Bose–Bose mixture on the ladder with unequal legs at filling 3/4 + 1/4

Each site of the infinite ladder with unequal legs (one leg of A sites and one of B sites) holds any number of bosons a and b, with n = n_a + n_b. An A site (1/2 of all) has 2 AA bonds and 1 rung bond, and a B site has 2 BB bonds and 1 rung bond.
H = −Σ_AA K_ij − Σ_BB K_ij − ½ Σ_rung K_ij + Σ u_i, with K_ij = a_i†a_j + b_i†b_j + h.c. and u = 3n_a(n_a − 1) + 3n_b(n_b − 1) + (9/2)n_a n_b, to which B sites add (3/2)n.
Bound e, the lowest energy per site at mean density ⟨n_a⟩ = 3/4 and ⟨n_b⟩ = 1/4.

Bounds and percentage ranges are rounded outwards (lower ends down, upper ends up), and the tail's coefficients down. Gaps and other percentages come from the printed numbers.

Anderson's bound writes H as a sum of overlapping cluster Hamiltonians h, each at least its lowest level. A chemical potential handles the density: replacing u by v = u − 1.2n_a − 0.8n_b shifts e by −1.1. Each h conserves N = Σ n, so small N can be diagonalized (levels at or near the minimum are rounded down, to certified floors). For the tail of large N, h is bounded by a sum of one-site floors, since ±K_ij ≤ n_i + n_j, and minimizing over the composition gives u ≥ (21/8)n² − 3n before the shift on B. Of the coefficients of n_a and n_b, the lower is used for n.
An AA bond has h = −K₁₂ + 0.4(v₁ + v₂). On |a, b⟩, |ab, 0⟩ (symmetrized) it is [−0.8, −2; −2, 1]. For N = 0…4 the lowest levels, with their (N_a, N_b), are 0, −1.48 (1, 0), −2.0932 (1, 1), −1.764 (2, 1), −0.405 (2, 2). For whole n the floor is 1.05n² − 2.68n ≥ 3n − 7.59 on each end, so h ≥ 3N − 15.18, which is at least −0.18 from N = 5 on.
A BB bond has h = −K₁₂ + 0.4(v₁ + v₂). On |a, b⟩, |ab, 0⟩ (symmetrized) it is [0.4, −2; −2, 2.2]. For N = 0…3 the lowest levels, with their (N_a, N_b), are 0, −0.88 (1, 0), −0.8932 (1, 1), 0.036 (2, 1). For whole n the floor is 1.05n² − 2.08n ≥ 2n − 3.96 on each end, so h ≥ 2N − 7.92, which is at least 0.08 from N = 4 on.
A rung bond, from A to B, has h = −½K₁₂ + 0.2v₁ + 0.2v₂. On |0, ab⟩, |b, a⟩, |a, b⟩, |ab, 0⟩ it is [1.1, −1/2, −1/2, 0; −1/2, −0.1, 0, −1/2; −1/2, 0, −0.1, −1/2; 0, −1/2, −1/2, 1/2]. For N = 0…3 the lowest levels, with their (N_a, N_b), are 0, −0.612 (1, 0), −0.7639 (1, 1), −0.452 (2, 1). For whole n the floor is 0.525n² − 1.34n ≥ 0.6n − 1.78 on A and 0.525n² − 1.04n ≥ 0.6n − 1.18 on B, so h ≥ 0.6N − 2.96, which is at least −0.56 from N = 4 on.
So e ≥ 1.1 + 1/2 × (−2.0932) + 1/2 × (−0.8932) + 1/2 × (−0.7639) ≥ −0.776.

For the star of bonds around an A site, let h be 0.6u − 1.25n_a − 1.03n_b at the centre, plus the mean of 0.34u − 0.61n_a − 0.48n_b − K over its 2 AA neighbours, plus 0.09u − 0.22n_a − 0.17n_b − 0.27K for its rung neighbour. For N = 0…9 the lowest levels, with their (N_a, N_b), are 0, −1.664 (1, 0), −2.394 (2, 0), −2.849 (2, 1), −3.0773 (3, 1), −3.074 (3, 2), −2.874 (4, 2), −2.465 (4, 3), −1.836 (5, 3), −1.003 (5, 4). For whole n the floor is 1.575n² − 4.32n ≥ 0.92n − 4.18 on the centre, 0.44625n² − 1.315n ≥ 0.92n − 2.68875 on each of 2 tips and 0.23625n² − 0.625n ≥ 0.92n − 2.50875 on one tip, so h ≥ 0.92N − 12.067, which is at least −2.867 from N = 10 on.
For the star of bonds around a B site, let h be 0.58u − 1.21n_a − 1.02n_b at the centre, plus the mean of 0.33u − 0.43n_a − 0.31n_b − K over its 2 BB neighbours, plus 0.06u + 0.01n_b − 0.23K for its rung neighbour. For N = 0…8 the lowest levels, with their (N_a, N_b), are 0, −0.922 (1, 0), −1.273 (2, 0), −1.4088 (3, 0), −1.406 (3, 1), −1.211 (3, 2), −0.847 (4, 2), −0.315 (4, 3), 0.392 (5, 3). For whole n the floor is 1.5225n² − 3.31n ≥ 0.6n − 2.3875 on the centre, 0.43312n² − 0.9625n ≥ 0.6n − 1.39252 on each of 2 tips and 0.1575n² − 0.41n ≥ 0.6n − 1.6125 on one tip, so h ≥ 0.6N − 6.78504, which is at least −1.3851 from N = 9 on.
The stars add up to H with u replaced by u − 1.86n_a − 1.5n_b, so e ≥ 1.77 + 1/2 × (−3.0773) + 1/2 × (−1.4088) ≥ −0.474.

Trial states bound e from above. The best Gutzwiller product of one-site states that was found has probabilities P(0), P(1), … ≈ 0.129, 0.620, 0.233, 0.018, <0.001, … with |⟨a⟩| = 0.79 and |⟨b⟩| = 0.50 on A, and 0.267, 0.611, 0.117, 0.005, <0.001, … with |⟨a⟩| = 0.72 and |⟨b⟩| = 0.40 on B. From its unrounded amplitudes, on-site energy 1.757 and hopping −1.9298 give e ≤ −0.172. Products of clusters of 2 sites, holding 1/2 of the AA bonds and 1/2 of the BB bonds, give −0.215. Matrix-product states of bond dimension 2, 4 and 8 give −0.244, −0.290 and −0.304.

In the table, a cluster's bonds first have equal weights within a class, each with its share of its ends. Then each u, n_a, n_b and bond gets its own weight. The chemical potential is optimized for every entry. Sectors up to the listed N (lower for a row's smaller clusters) are certified one by one, on symmetric states, which hold the lowest level by Perron–Frobenius. Gaps from the reweighted bounds to −0.304 are relative to T = 1.97, the size of the hopping energy in the matrix-product state.
clusters | sites | N ≤ | states in the largest sector | e ≥ (equal) | e ≥ (reweighted) | gap | seconds
bonds | 2, 2, 2 | 18 | 100 | −0.775 | −0.766 | 23% | 2
pairs of adjacent bonds of one class + rung bonds | 3, 3, 2 | 8 | 117 | −0.613 | −0.595 | 15% | 0.6
stars | 4, 4 | 10 | 1640 | −0.492 | −0.472 | 8.5% | 5
4-rings | 4 | 10 | 1568 | −0.566 | −0.566 | 13% | 2

Once averaged over the lattice's symmetries, a state has the same ⟨n⟩, ⟨u⟩ and ⟨K⟩ throughout each class, and reweighting exploits that. The optimum of the equally weighted stars has these uncertified averages:
part | averages | its best share of the class's u or K
α: 1 A site of degree 3 | ⟨n⟩ = 1.09, ⟨u⟩ = 1.23 | 0.61
β: 2 A sites of degree 1 | ⟨n⟩ = 1.07, ⟨u⟩ = 1.01 | 0.34
γ: 1 B site of degree 1 | ⟨n⟩ = 0.77, ⟨u⟩ = 1.44 | 0.09
2 AA bonds α–β | ⟨K⟩ = 1.80 | 1.00
1 rung bond α–γ | ⟨K⟩ = 1.48 | 0.54
δ: 1 B site of degree 3 | ⟨n⟩ = 0.90, ⟨u⟩ = 2.04 | 0.58
ε: 2 B sites of degree 1 | ⟨n⟩ = 0.95, ⟨u⟩ = 2.07 | 0.33
ζ: 1 A site of degree 1 | ⟨n⟩ = 1.20, ⟨u⟩ = 1.32 | 0.05
2 BB bonds δ–ε | ⟨K⟩ = 1.55 | 1.00
1 rung bond δ–ζ | ⟨K⟩ = 1.62 | 0.46
After reweighting, ⟨u⟩ = 1.22 on A sites, ⟨u⟩ = 1.97 on B sites, ⟨K⟩ = 1.84 on AA bonds, ⟨K⟩ = 1.57 on rung bonds and ⟨K⟩ = 1.51 on BB bonds. Leaving the weights of n, of u or of the bonds unoptimized gives −0.481, −0.479 or −0.472. With all weights free, also making equivalent sites agree on every P(n) up to n = 4 adds nothing visible. Thus −0.472 ≤ e ≤ −0.304, and the Gutzwiller bound is too high by 6.7% to 16% of T.

With the hopping scaled by s, using reweighted 4-rings:
s | e ≥ | Gutzwiller e ≤
1/4 | 0.647 | 0.750
1/2 | 0.358 | 0.638
3/4 | −0.066 | 0.281
5/4 | −1.104 | −0.674
3/2 | −1.664 | −1.205
2 | −2.820 | −2.318
As e is concave in s, the true hopping energy at s = 1 is at least (−2.82 + 0.304)/1 = −2.516 and at most (−0.304 − 0.358)/0.5 = −1.324.